Borromean windows of ABCD and its parts, in soft-core wells

Particles move in the three-dimensional continuum at zero total momentum, with H = Σkᵢpᵢ² + gΣxᵢⱼ v(rᵢⱼ), p = −i∇ and v(r) = exp(−(r/0.5)²) − exp(−r²). Here k = ħ²/2m is 1/10 for A, 1 for B, 1 for C and 1/4 for D, and x is 1 for AB, 0.85 for AC, 0.32 for AD, 0.91 for BC, 0.57 for BD and 0 for CD. For ABC, ABD, ACD, BCD and ABCD, numbered as written, bound the critical g above which H has negative spectrum. Which can be bound while none of their parts is?

Bounds are rounded outwards (lower ones down, upper ones up), which can only narrow a proved window. The table's ratios come from the printed bounds, and are also rounded outwards.

Counting nodes at zero energy shows that p² + gv first binds at g₀ ∈ [3.3324, 3.3325]. So a pair binds at g₀(kᵢ + kⱼ)/x, which is in [3.665, 3.666] for AB, [4.312, 4.313] for AC, [3.644, 3.645] for AD, [7.323, 7.325] for BC and [7.307, 7.309] for BD.
If the kinetic energy T is at least Σaᵢⱼpᵢⱼ², with each pᵢⱼ conjugate to rᵢⱼ, then H ≥ 0 for g ≤ g₀ min(a/x). The naive shares (kᵢ + kⱼ)/(number of bodies − 1) drop each pair's overall motion, and Hall and Post's (kᵢ + kⱼ)(mᵢ + mⱼ)/Σm do not. Better still, take a simplex with squared edges Dᵢⱼ, put (Dⱼₗ − Dᵢₗ)/2Dᵢⱼ of each spectator's pₗ into pᵢⱼ, match T whenever pᵢ = −pⱼ and the rest vanish, and tune D until a is nearly proportional to x. Shares and their equations are exact rationals, used unrounded, and decimals of a/x are rounded down. In the other direction, a trial state has negative energy above g = ⟨T⟩/⟨−Σxv⟩.

ABC. For AB, AC and BC, the naive a/x = (11/20, 11/17, 1.098) gives 1.832, and Hall and Post's (1.008, 1.186, 0.3663) gives only 1.220. Edges D₁₂ = 38, D₁₃ = 48 and D₂₃ = 71 give p₁₂ = (p₁ − p₂)/2 + (23/76)p₃, p₁₃ = (p₁ − p₃)/2 + (11/32)p₂ and p₂₃ = (p₂ − p₃)/2 + (5/71)p₁. Matching needs
a₁₂ + 0.0244 a₁₃ + 0.1845 a₂₃ ≈ 1.1
0.0390 a₁₂ + a₁₃ + 0.3254 a₂₃ ≈ 1.1
0.6442 a₁₂ + 0.7119 a₁₃ + a₂₃ ≈ 2
so T ≈ 0.9255 p₁₂² + 0.7902 p₁₃² + 0.8412 p₂₃². Now a/x ≥ (0.9254, 0.9296, 0.9244), and nothing binds up to 3.080. A Gaussian with ⟨r²⟩ ≈ (3.15, 3.58, 5.39) has ⟨T⟩ ≤ 1.511 and ⟨Σxv⟩ ≤ −0.3373, so its energy is negative from g = 4.480.

ABD. For AB, AD and BD, the naive a/x = (11/20, 0.5468, 1.096) gives 1.822, and Hall and Post's (0.8066, 49/48, 0.7309) gives 2.435. Edges D₁₂ = 58, D₁₃ = 33 and D₂₃ = 73 give p₁₂ = (p₁ − p₂)/2 + (10/29)p₃, p₁₃ = (p₁ − p₃)/2 + (5/22)p₂ and p₂₃ = (p₂ − p₃)/2 − (25/146)p₁. Matching needs
a₁₂ + 0.0744 a₁₃ + 0.4506 a₂₃ ≈ 1.1
0.0241 a₁₂ + a₁₃ + 0.1081 a₂₃ ≈ 0.35
0.7137 a₁₂ + 0.5289 a₁₃ + a₂₃ ≈ 1.25
so T ≈ 0.8580 p₁₂² + 0.2762 p₁₃² + 0.4915 p₂₃². Now a/x ≥ (0.8579, 0.8631, 0.8623), and nothing binds up to 2.858. A Gaussian with ⟨r²⟩ ≈ (3.80, 2.67, 5.04) has ⟨T⟩ ≤ 0.9640 and ⟨Σxv⟩ ≤ −0.2312, so its energy is negative from g = 4.170.

ACD. For AC and AD, the naive a/x = (11/17, 0.5468) gives 1.822, and Hall and Post's (0.9490, 49/48) gives 3.162. Better, C's motion relative to AD has the kinetic coefficient 15/14, which its own pairs can share, and that holds them unbound up to g₀ × (15/14)/0.85 ≥ 4.200. So AD's bound, 3.644, applies to ACD too.

BCD. For BC and BD, the naive a/x = (1.098, 1.096) gives 3.652, and Hall and Post's (0.7326, 1.827) gives only 2.441. Edges D₁₂ = 67, D₁₃ = 42 and D₂₃ = 71 give p₁₂ = (p₁ − p₂)/2 + (29/134)p₃, p₁₃ = (p₁ − p₃)/2 + (1/21)p₂ and p₂₃ = (p₂ − p₃)/2 − (25/142)p₁. Matching needs
a₁₂ + 0.2046 a₁₃ + 0.4571 a₂₃ ≈ 2
0.0804 a₁₂ + a₁₃ + 0.1049 a₂₃ ≈ 1.25
0.5133 a₁₂ + 0.2999 a₁₃ + a₂₃ ≈ 1.25
so T ≈ 1.769 p₁₂² + 1.107 p₁₃² + 0.01026 p₂₃². Now a/x ≥ (1.943, 1.941), and nothing binds up to 6.468. A Gaussian with ⟨r²⟩ ≈ (4.03, 3.28, 4.75) has ⟨T⟩ ≤ 1.757 and ⟨Σxv⟩ ≤ −0.1874, so its energy is negative from g = 9.376.

ABCD. For AB, AC, AD, BC and BD, the naive a/x = (11/30, 0.4313, 0.3645, 0.7326, 0.7309) gives 1.214, and Hall and Post's (0.7562, 0.8897, 0.9570, 0.2747, 0.6853) gives only 0.915. Edges D₁₂ = 122, D₁₃ = 247, D₁₄ = 79, D₂₃ = 321, D₂₄ = 161 and D₃₄ = 296 give p₁₂ = (p₁ − p₂)/2 + (37/122)p₃ + (41/122)p₄, p₁₃ = (p₁ − p₃)/2 + (199/494)p₂ + (217/494)p₄, p₁₄ = (p₁ − p₄)/2 + (39/158)p₂ + (49/158)p₃, p₂₃ = (p₂ − p₃)/2 + (125/642)p₁ + (45/214)p₄, p₂₄ = (p₂ − p₄)/2 − (43/322)p₁ − (25/322)p₃ and p₃₄ = (p₃ − p₄)/2 − (21/74)p₁ − (10/37)p₂. Matching needs
a₁₂ + 0.0094 a₁₃ + 0.0641 a₁₄ + 0.0932 a₂₃ + 0.4014 a₂₄ + 0.00018 a₃₄ ≈ 1.1
0.0387 a₁₂ + a₁₃ + 0.0361 a₁₄ + 0.4826 a₂₃ + 0.0031 a₂₄ + 0.6143 a₃₄ ≈ 1.1
0.0269 a₁₂ + 0.0037 a₁₃ + a₁₄ + 0.00024 a₂₃ + 0.1343 a₂₄ + 0.0467 a₃₄ ≈ 0.35
0.6453 a₁₂ + 0.8151 a₁₃ + 0.0040 a₁₄ + a₂₃ + 0.3337 a₂₄ + 0.5933 a₃₄ ≈ 2
0.6990 a₁₂ + 0.0013 a₁₃ + 0.5578 a₁₄ + 0.0839 a₂₃ + a₂₄ + 0.0528 a₃₄ ≈ 1.25
0.0011 a₁₂ + 0.8822 a₁₃ + 0.6563 a₁₄ + 0.5045 a₂₃ + 0.1784 a₂₄ + a₃₄ ≈ 1.25
so T ≈ 0.8198 p₁₂² + 0.6949 p₁₃² + 0.2623 p₁₄² + 0.7449 p₂₃² + 0.4670 p₂₄² + 0.004799 p₃₄². Now a/x ≥ (0.8197, 0.8175, 0.8196, 0.8185, 0.8192), and nothing binds up to 2.724. A Gaussian with ⟨r²⟩ ≈ (3.07, 4.31, 2.49, 6.07, 4.37, 6.04) has ⟨T⟩ ≤ 1.733 and ⟨Σxv⟩ ≤ −0.4315, so its energy is negative from g = 4.017.

Sums of correlated Gaussians (their number and time in brackets) give upper bounds. A cluster also has negative spectrum once any part of it does, which gives the better upper bound 3.645 for ACD (from AD). The last column is the critical g relative to the g at which one of the cluster's pairs first binds, so it is at most 1.
cluster | critical g ≥ | ≤, small basis | ≤, large basis | ratio
ABC | 3.080 | 3.664 (8, 0.09 s) | 3.611 (32, 0.5 s) | [0.840, 0.986]
ABD | 2.858 | 3.391 (8, 0.1 s) | 3.349 (32, 0.6 s) | [0.784, 0.920]
ACD | 3.644 | 3.664 (8, 0.2 s) | 3.652 (32, 0.6 s) | [0.999, 1.000]
BCD | 6.468 | 7.280 (8, 0.1 s) | 7.140 (32, 0.6 s) | [0.884, 0.978]
ABCD | 2.724 | 3.393 (10, 0.2 s) | 3.321 (48, 2.0 s) | [0.747, 0.912]
ABC is bound with no bound part for 3.611 < g ≤ 3.665. ABD is bound with no bound part for 3.349 < g ≤ 3.644. ACD has exactly the critical g of AD, and so no window. BCD is bound with no bound part for 7.140 < g ≤ 7.307. ABCD has negative spectrum before any pair does, but ABD is only excluded up to 2.858, so which of them binds first is undecided.